Building the Kantorovich potential of four electrons on 8 sites of a face-centred cubic lattice

A finite lattice model has four electrons, at most one per site. With coordinates in units of 1/√2, the sites are A (2,2,0), B (0,1,1), C (1,2,1), D (2,0,2), E (1,1,2), F (3,1,2), G (2,2,2), H (2,1,3). The screened pair energy 120 exp(−r/2)/r is rounded to w = 73, 42, 29, 22, 18 at squared distances r² = 1, 2, 3, 4, 5. The mean occupations are ρ = A 0.7, B 0.9, C 0.6, D 0.5, E 0.5, F 0.3, G 0.3, H 0.2. A plan is a mixture of configurations (lists of occupied sites) with these means, and V is the least mean repulsion of any plan. No quantum state with these occupations has less.

The pair energies are
   B  C  D  E  F  G  H
A 29 73 22 29 29 42 18
B    73 29 73 18 29 22
C       29 73 29 73 29
D          73 73 42 73
E             42 73 73
F                73 73
G                   73

Given any potential u on the sites, call a configuration's repulsion minus its sum of u its net energy. If c is the lowest of the 70 net energies, averaging gives V ≥ c + Σ u_i ρ_i. Start from the Hartree potential Σ_{j≠i} w_ij ρ_j, rounded: u = A 120, B 134, C 204, D 145, E 215, F 148, G 193, H 167. The lowest is CEFH, with c = 319 − 204 − 215 − 148 − 167 = −415, so V ≥ −415 + 642.7 = 227.7.

If every lowest configuration has at most k electrons in a set S, but ρ(S) > k, raising u on S by δ gains δ(ρ(S) − k), until a fuller configuration ties. Each step scans many sets for an S with a large gain. It lists the configurations that are lowest, then one that ties with them soonest and its present net energy. A site written twice counts double, and is raised by 2δ.
1. S = BDE has ρ = 1.9 but gets 1 from CEFH. BCDG has 2 there, at 275 − 134 − 204 − 145 − 193 = −401, so δ = 14. Now u = (120, 148, 204, 159, 229, 148, 193, 167), c = −429, V ≥ 240.3.
2. S = ABC has ρ = 2.2 but gets at most 2 from BCDG, CEFH. ABCH has 3 there, at 244 − 120 − 148 − 204 − 167 = −395, so δ = 34. Now u = (154, 182, 238, 159, 229, 148, 193, 167), c = −497, V ≥ 247.1.
3. S = ABCDE has ρ = 3.2 but gets 3 from ABCH, BCDG. ACDE has 4 there, at 299 − 154 − 238 − 159 − 229 = −481, so δ = 16. Now u = (170, 198, 254, 175, 245, 148, 193, 167), c = −545, V ≥ 250.3.
4. S = BE has ρ = 1.4 but gets 1 from ABCH, ACDE, BCDG. ABEF has 2 there, at 220 − 170 − 198 − 245 − 148 = −541, so δ = 4. Now u = (170, 202, 254, 175, 249, 148, 193, 167), c = −549, V ≥ 251.9.
5. S = BDEH has ρ = 2.1 but gets 2 from ABCH, ABEF, ACDE, BCDG. ABEH has 3 there, at 244 − 170 − 202 − 249 − 167 = −544, so δ = 5. Now u = (170, 207, 254, 180, 254, 148, 193, 172), c = −559, V ≥ 252.4.
6. S = ABD has ρ = 2.1 but gets 2 from ABCH, ABEF, ABEH, ACDE, BCDG. ABDG has 3 there, at 193 − 170 − 207 − 180 − 193 = −557, so δ = 2. Now u = (172, 209, 254, 182, 254, 148, 193, 172), c = −563, V ≥ 252.6.
7. S = ABBCDE has ρ = 4.1 but gets 4 from ABCH, ABDG, ABEF, ABEH, ACDE, BCDG. ABCD has 5 there, at 255 − 172 − 209 − 254 − 182 = −562, so δ = 1. Now u = (173, 211, 255, 183, 255, 148, 193, 172), c = −567, V ≥ 252.7.

The lowest configurations can now be mixed into ρ, and such a plan attains the bound:
probability | configuration | repulsion | sum of u
0.3 | ABEF | 29 + 29 + 29 + 73 + 18 + 42 = 220 | 787
0.3 | BCDG | 73 + 29 + 29 + 29 + 73 + 42 = 275 | 842
0.2 | ABCH | 29 + 73 + 18 + 73 + 22 + 29 = 244 | 811
0.1 | ABDE | 29 + 22 + 29 + 29 + 73 + 73 = 255 | 822
0.1 | ACDE | 73 + 22 + 29 + 29 + 73 + 73 = 299 | 866
Hence V = 0.3·220 + 0.3·275 + 0.2·244 + 0.1·255 + 0.1·299 = 252.7, which is 68.6 below the mean field, Σ_{i<j} w_ij ρ_i ρ_j = 321.3. Relative to that 68.6, the gap was 36% initially, 8.2% after step 2, 1.2% after step 4 and 0.15% after step 6.